Hydrogen at the focus of a hard half spheroid

Let r₁ and r₂ be the distances from z = −3 and z = 3 on the axis. An electron is kept to r₁ + r₂ < 9 and z > 0, with ψ = 0 on the boundary and H = −½∇² − 1/r₂, in atomic units. Enclose E, the lowest level with L_z = 1, in the 3D continuum.

Bounds are rounded outwards (lower ones down, upper ones up), as are the least and greatest ratios before they are added. Gaps come from the printed numbers.

Removing the wall gives E ≥ −1/8. The ball of radius 1.5 about the nucleus fits inside, so a local-energy bound in it gives E ≤ 3.232. The ball of radius 4.5 contains the cavity, so a local-energy bound in it gives E ≥ 0.0618.

With ξ, η = (r₁ ± r₂)/6 and ψ = (x + iy) f(ξ)g(η), 2r₁r₂(H − ε)ψ/ψ = α(ξ) + β(η), where
  αf = (1 − ξ²)f″ − 4ξf′ − (18εξ² + 6ξ)f,
  βg = (η² − 1)g″ + 4ηg′ + (18εη² − 6η)g.
For positive f and g that vanish at the wall, min α + min β ≥ 0 proves E ≥ ε, and max α + max β ≤ 0 proves E ≤ ε, since (H − ε)ψ/ψ then has one sign (Barta). Put ξ = 1 + ½t in f and η = 1 − t in g, with derivatives in t from now on. When a quotient's numerator and denominator are expanded in t^j(1 − t)^(n − j), it is a weighted mean of the ratios of their coefficients.

At ε = 0.62:
  αf = −(4t + t²)f″ − (8 + 4t)f′ − (17.16 + 14.16t + 2.79t²)f, and a finite α needs f″(1) = −(12/5)f′(1),
  f = (1 − t)(60 − 37t − t² + 3t³) = 60 − 97t + 36t² + 4t³ − 3t⁴,
  α = (−253.6 + 85.32t + 121.68t² − 18.09t³ − 39.69t⁴ − 8.37t⁵)/(60 − 37t − t² + 3t³),
  with ratios −253.6/60 ≈ −4.227, −1182.68/263 ≈ −4.497, −2073.04/451 ≈ −4.597, −1677.13/378 ≈ −4.437, −637.55/155 ≈ −4.113, −112.75/25 ≈ −4.510.
  βg = −(2t − t²)g″ − (4 − 4t)g′ + (5.16 − 16.32t + 11.16t²)g, and a finite β needs g″(1) = 0,
  g = (1 − t)(4 + 4t − t² − 2t³ + t⁴) = 4 − 5t² − t³ + 3t⁴ − t⁵,
  β = (20.64 + 15.36t + 8.2t² − 53.36t³ + 66.64t⁴ − 38.64t⁵ + 11.16t⁶)/(4 + 4t − t² − 2t³ + t⁴),
  with ratios 20.64/4 ≈ 5.160, 139.2/28 ≈ 4.971, 394.6/79 ≈ 4.995, 545.84/114 ≈ 4.788, 418.96/89 ≈ 4.707, 168/36 ≈ 4.667, 30/6 ≈ 5.000.
Since −4.60 + 4.66 > 0, E ≥ 0.62.

At ε = 0.67:
  αf = −(4t + t²)f″ − (8 + 4t)f′ − (18.06 + 15.06t + 3.015t²)f,
  f = (1 − t)(12 − 7t − t² + t³) = 12 − 19t + 6t² + 2t³ − t⁴,
  α = (−64.72 + 29.7t + 15.3t² − 9.895t³ − 12.045t⁴ − 3.015t⁵)/(12 − 7t − t² + t³),
  with ratios −64.72/12 ≈ −5.393, −293.9/53 ≈ −5.545, −513.1/91 ≈ −5.638, −432.995/76 ≈ −5.697, −190.735/31 ≈ −6.153, −44.675/5 ≈ −8.935.
  βg = −(2t − t²)g″ − (4 − 4t)g′ + (6.06 − 18.12t + 12.06t²)g,
  g = (1 − t)(11 + 13t − t² − 9t³ + 4t⁴) = 11 + 2t − 14t² − 8t³ + 13t⁴ − 4t⁵,
  β = (58.66 + 47.46t + 111.04t² − 323.64t³ + 335.26t⁴ − 181.02t⁵ + 48.24t⁶)/(11 + 13t − t² − 9t³ + 4t⁴),
  with ratios 58.66/11 ≈ 5.333, 399.42/79 ≈ 5.056, 1228.24/229 ≈ 5.363, 1768.32/337 ≈ 5.247, 1385.08/266 ≈ 5.207, 552/108 ≈ 5.111, 96/18 ≈ 5.333.
Since −5.39 + 5.37 < 0, E ≤ 0.67.

Polynomials fitted to flatten α and β do better, and are checked exactly. Numerical solutions guide the fits and each ε. The ranges are taken at ε ≈ E, and gaps are relative to the rise 0.771 above the free level. Degree 2 gave no enclosure.
degree | range of α | range of β | lower | upper | relative gap | seconds
3 | 1.7 | 1.3 | 0.60 | 0.79 | 0.25 | 0.1
4 | 0.25 | 0.71 | 0.620 | 0.680 | 0.078 | 0.1
6 | 0.0013 | 0.011 | 0.64559 | 0.64627 | 8.8e-4 | 0.1
8 | 4.2e-6 | 0.0011 | 0.645884 | 0.645946 | 8.0e-5 | 0.2
11 | 4.6e-11 | 9.5e-6 | 0.64591393 | 0.64591447 | 7.0e-7 | 0.1
15 | 4.4e-14 | 1.6e-8 | 0.64591419653 | 0.64591419743 | 1.2e-9 | 0.2
α and β approach the separation constants −5.066 and 5.066 (uncertified).

Scaling the wall and both foci together:
focus's z | lower | upper
2.1 | 1.66597 | 1.66598
2.7 | 0.86868 | 0.86869
3 | 0.64591 | 0.64592
4.2 | 0.20634 | 0.20635